Closed-form bounds for a C₂₁H₁₅ radical with four hexagons in the Hubbard model

The molecule is C₂₁H₁₅, with the SMILES [CH2]c1ccc2cc3cc(-c4ccccc4)ccc3cc2c1. Its 21 carbons, numbered in that order, have one π orbital each, and the 24 bonds are 1–2–…–15, 16–17–18–19–20–21, 2–21, 5–20, 7–18, 9–16 and 10–15. The Hamiltonian is H = −t Σ hᵢⱼ + U Σ nᵢ↑nᵢ↓, where hᵢⱼ = Σσ (c†ᵢσ cⱼσ + h.c.) hops along a bond. Here t = 1 and U = 12, so energies are in units of t.

We bracket E₀, the lowest energy of this finite lattice model with 21 π electrons, from the bond graph and its spectrum. Working figures are rounded, while bounds come from interval arithmetic.

Bounds are rounded outwards (lower ones down, upper ones up), and working figures to the nearest. Gaps and percentages come from the printed bounds, and a percentage after “at least” is rounded down.

The graph is bipartite, with the 11 atoms 1, 3, 5, 7, 9, 11, 13, 15, 17, 19 and 21 on one sublattice and 10 on the other, so by Lieb's theorem the ground state has spin 1/2. Its adjacency matrix A has one zero eigenvalue, and the others are ±x, where y = x² solves y¹⁰ − 24y⁹ + 242y⁸ − … + 139 = 0. So x = 2.45475, 2.22681, 1.97487, 1.59847, 1.44185, 1.24014, 1.06008, 1, 0.77773 and 0.46346. Dropping the repulsion gives E₀ ≥ −2Σx ≥ −28.477.

At half filling the repulsion equals 6Σ(nᵢ − 1)². Give each atom all of its repulsion and half of each hop. Its d neighbours act as one orbital with hopping √d/2, so that star's lowest energy is 3 − √(9 + d). With one of degree 1, 13 of degree 2 and seven of degree 3, E₀ ≥ −0.1623 − 13×0.3167 − 7×0.4642 = −7.5288.

Langer and Mattis's bound splits H − 63 by spin, into two copies of Tσ + 3Σsᵢ(nᵢσ − ½), where Tσ is one spin's hopping and sᵢ = 2nᵢ,−σ − 1 = ±1 is conserved. With s the diagonal matrix of those signs, each is at least −½tr√(A² + 9 − 3(As + sA)). Changing sign on one sublattice reverses only the last term, so by concavity it can be dropped:
E₀ ≥ 63 − tr√(A² + 9) ≈ 63 − 2(3.8763 + 3.7361 + 3.5917 + 3.3993 + 3.3285 + 3.2462 + 3.1818 + 3.1623 + 3.0992 + 3.0356) − 3 = −7.3140, and the certified bound is E₀ ≥ −7.314.

Counting closed walks avoids the eigenvalues. From tr A² = 48, Jensen's inequality gives E₀ ≥ 63 − 21√(16/7 + 9) ≥ −7.548. The graph has 24 bonds, 34 two-bond paths, 46 three-bond paths, seven three-armed stars and four 6-cycles, so tr A⁴ = 2×24 + 4×34 = 184 and tr A⁶ = 2×24 + 12×34 + 6×46 + 12×7 + 12×4 = 864. The Gauss rule with these moments of y = x² has nodes at the roots of 195y² − 1164y + 952, 0.978 and 4.991, with weights 14.157 and 6.843. It can only overestimate √(y + 9), whose fourth derivative is negative, so E₀ ≥ −7.316, which recovers 99% of the 0.234 that Jensen lost.

For upper bounds, let the two spins fill the negative levels of −A with opposite staggered potentials ±Δ. At Δ = 5.8, with ω = √(x² + Δ²), each eigenvalue ±x contributes −x²/ω to the hopping energy and Δ/ω to the total staggered moment.

x | eigenvalues | ω | x²/ω | Δ/ω
2.45475 | 2 | 6.29808 | 0.95677 | 0.92092
2.22681 | 2 | 6.21278 | 0.79814 | 0.93356
1.97487 | 2 | 6.12700 | 0.63655 | 0.94663
1.59847 | 2 | 6.01624 | 0.42470 | 0.96406
1.44185 | 2 | 5.97653 | 0.34785 | 0.97046
1.24014 | 2 | 5.93110 | 0.25930 | 0.97790
1.06008 | 2 | 5.89608 | 0.19060 | 0.98370
1.00000 | 2 | 5.88558 | 0.16991 | 0.98546
0.77773 | 2 | 5.85191 | 0.10336 | 0.99113
0.46346 | 2 | 5.81849 | 0.03692 | 0.99682
0.00000 | 1 | 5.80000 | 0.00000 | 1.00000

The hopping energy is −7.84820, and the moment per atom is m = 0.968632. Each atom's double occupancy is (1 − mᵢ²)/4, and uneven moments only lower the total, so this spin-density wave's repulsion is at most 63(1 − m²) ≈ 3.89038, and E₀ ≤ −3.957. A self-consistent unrestricted determinant reaches −3.961, with |n↑ − n↓| = 0.99 (1), 0.97 (3, 4, 6, 8, 11, 12, 13, 14, 15, 16, 17, 19, 21) and 0.96 (2, 5, 7, 9, 10, 18, 20) on the atoms in brackets.

A product of singlets puts the six-electron ground state on the hexagons {2, 3, 4, 5, 20, 21}, {7, 8, 9, 16, 17, 18} and {10, 11, 12, 13, 14, 15} (at most −1.3998 each), and leaves one electron on each of atoms 1, 6 and 19. The other six bonds average to zero, so E₀ ≤ −4.199.

With the product of singlets, −7.314 ≤ E₀ ≤ −4.199, a gap of 74% of that state's binding energy from separate atoms. A matrix-product state of bond dimension 200 reaches −5.171, so at least 31% of that gap is on the upper side. Redoing the closed-form constructions at other U gives:

U | E₀ ≥ | ≤ spin-density wave | ≤ product of singlets | gap to the best of these
0.5 | −26.115 | −25.857 | −21.825 | 1.0%
1 | −24.018 | −23.246 | −19.803 | 3.3%
2 | −20.519 | −18.106 | −16.228 | 13%
4 | −15.559 | −11.006 | −11.006 | 41%
8 | −10.096 | −5.860 | −6.144 | 64%
16 | −5.685 | −2.981 | −3.180 | 79%